Partition function of an Ising spin glass on a 2×2×3 cubic block

Spins σ = ±1 on sites a to l have H = −ΣJσσ′ over 20 bonds.
J = 1: ae, bf, cd, cg, dh, ef, eg, ei, fj, gh, hl, kl
J = −1: ab, ac, bd, fh, gk, ij, ik, jl
Bound ln Z at kT = 2.

Bounds are rounded outwards (lower ones down, upper ones up), and the gaps between them come from the printed numbers.

As a trial state, keep only the tree ae, bd, cd, dh, ei, fh, fj, gh, gk, ik, jl. Correlations multiply along it, with t = tanh(1/2) = 0.4621, so the other bonds' J⟨σσ⟩ are: ab via eikghd, t⁷; ac via eikghd, −t⁷; bf via dh, t³; cg via dh, t³; ef via ikgh, −t⁵; eg via ik, t³; hl via fj, t³; ij via kghf, t⁵; kl via ghfj, −t⁵. Gibbs–Bogoliubov adds (4t³ − t⁵)/T to 12 ln 2 + 11 ln cosh(1/2), so ln Z ≥ 9.825. Retuning the tree's correlations gives 9.926, with dh moving most, to 0.71.

If a random tree contains each bond with probability ρ, then H is the mean of tree models with couplings J/ρ, and convexity bounds ln Z from above. With the two trees
ac, ae, bf, cd, ef, eg, fh, hl, ik, jl, kl
ab, bd, cg, dh, ei, fj, gh, gk, hl, ij, ik
equally likely, ln Z ≤ 12 ln 2 + 9 ln cosh(1) + 2 ln cosh(1/2) ≤ 12.463. Over all 31,500 spanning trees, ρ is the effective resistance: 67/140 on ef, eg, fh, gh; 59/105 on ae, bf, cg, dh, ei, fj, gk, hl; 241/420 on ab, ac, bd, cd, ij, ik, jl, kl. That gives 12.358.

Any n sites can hold Σρ ≤ n − 1, and within that limit the best ρ evens out |J|/ρ. The densest part is the whole graph, with Σ|J| = 20 for eleven tree bonds. So ln Z ≤ 12 ln 2 + 11 ln cosh(10/11) ≤ 12.348, whatever the signs.

Splitting Z by the relative signs of some spins merges them into one, which feels the sum of their fields. Each line bounds one branch's ln Z with its own best ρ, after any constant ΣJσσ′/T among the merged spins.
e = h: field a + d + 2g + i + l; 11 ln 2 + ln cosh(1) + 9 ln cosh(8/9) ≤ 11.2256
e = −h: field a − d + 2f + i − l; 11 ln 2 + ln cosh(1) + 9 ln cosh(8/9) ≤ 11.2256
e = h = b: field f + 2g + i + l; 10 ln 2 + ln cosh(1) + 5 ln cosh(9/10) + 3 ln cosh(1/2) ≤ 9.5248
e = h = −b: field 2a + 2d − f + 2g + i + l; 10 ln 2 + 4 ln cosh(9/8) + 5 ln cosh(9/10) ≤ 10.8589
e = −h = b: field −2d + 3f + i − l; 10 ln 2 + ln cosh(3/2) + ln cosh(1) + 4 ln cosh(7/8) + 2 ln cosh(3/4) + ln cosh(1/2) ≤ 10.2257
e = −h = −b: field 2a + f + i − l; 10 ln 2 + ln cosh(1) + 5 ln cosh(4/5) + 2 ln cosh(3/4) + ln cosh(1/2) ≤ 9.4557
e = h = b = k: field f + g + 2l; 9 ln 2 + ln cosh(1) + 2 ln cosh(3/4) + 5 ln cosh(1/2) ≤ 7.790
e = h = b = −k: field f + 3g + 2i; 9 ln 2 + ln cosh(3/2) + ln cosh(1) + 2 ln cosh(3/4) + 4 ln cosh(1/2) ≤ 8.525
e = h = −b = k: field 2a + 2d − f + g + 2l; 9 ln 2 + 5 ln cosh(1) + 2 ln cosh(3/4) + ln cosh(1/2) ≤ 9.044
e = h = −b = −k: field 2a + 2d − f + 3g + 2i; 9 ln 2 + ln cosh(3/2) + 3 ln cosh(7/6) + ln cosh(1) + 2 ln cosh(3/4) + ln cosh(1/2) ≤ 9.863
e = −h = b = k: field −2d + 3f − g; 9 ln 2 + ln cosh(3/2) + ln cosh(1) + 2 ln cosh(3/4) + 4 ln cosh(1/2) ≤ 8.525
e = −h = b = −k: field −2d + 3f + g + 2i − 2l; 9 ln 2 + ln cosh(3/2) + 3 ln cosh(7/6) + ln cosh(1) + 2 ln cosh(3/4) + ln cosh(1/2) ≤ 9.863
e = −h = −b = k: field 2a + f − g; 9 ln 2 + ln cosh(1) + 2 ln cosh(3/4) + 5 ln cosh(1/2) ≤ 7.790
e = −h = −b = −k: field 2a + f + g + 2i − 2l; 9 ln 2 + 5 ln cosh(1) + 2 ln cosh(3/4) + ln cosh(1/2) ≤ 9.044
The table sums Z over these branches and those of further splits, giving each its own retuned tree for the lower bound. The spins are picked greedily for the upper bound, in an untimed search. Gaps are relative to ln Z − 12 ln 2, which by enumeration is 2.262.
spins merged | ln Z ≥ | ln Z ≤ | gap | time
eh | 10.122 | 11.919 | 79% | 0.1 s
ehb | 10.293 | 11.572 | 57% | 0.2 s
ehbk | 10.440 | 11.160 | 32% | 0.2 s
ehbkc | 10.514 | 10.854 | 15% | 0.4 s
ehbkcj | 10.580 | 10.581 | 0.044% | 0.09 s

Of eleven rings of 4 bonds, abdc, abfe, acge, efhg, efji, ghlk and ijlk are frustrated. Enumeration gives the levels −14 (×2), −12 (×16), −10 (×62), −8 (×160), … and ln Z = 10.580. Bethe's choice ρ = 1 gives 10.720, which the bounds already show to be too high. At other temperatures, without branching, ln Z is bounded as follows.
T | tree ≥ | exact | reweighted ≤
8 | 8.40 | 8.47 | 8.60
4 | 8.67 | 8.93 | 9.42
1 | 15.33 | 15.76 | 20.98
1/2 | 28.79 | 28.84 | 40.71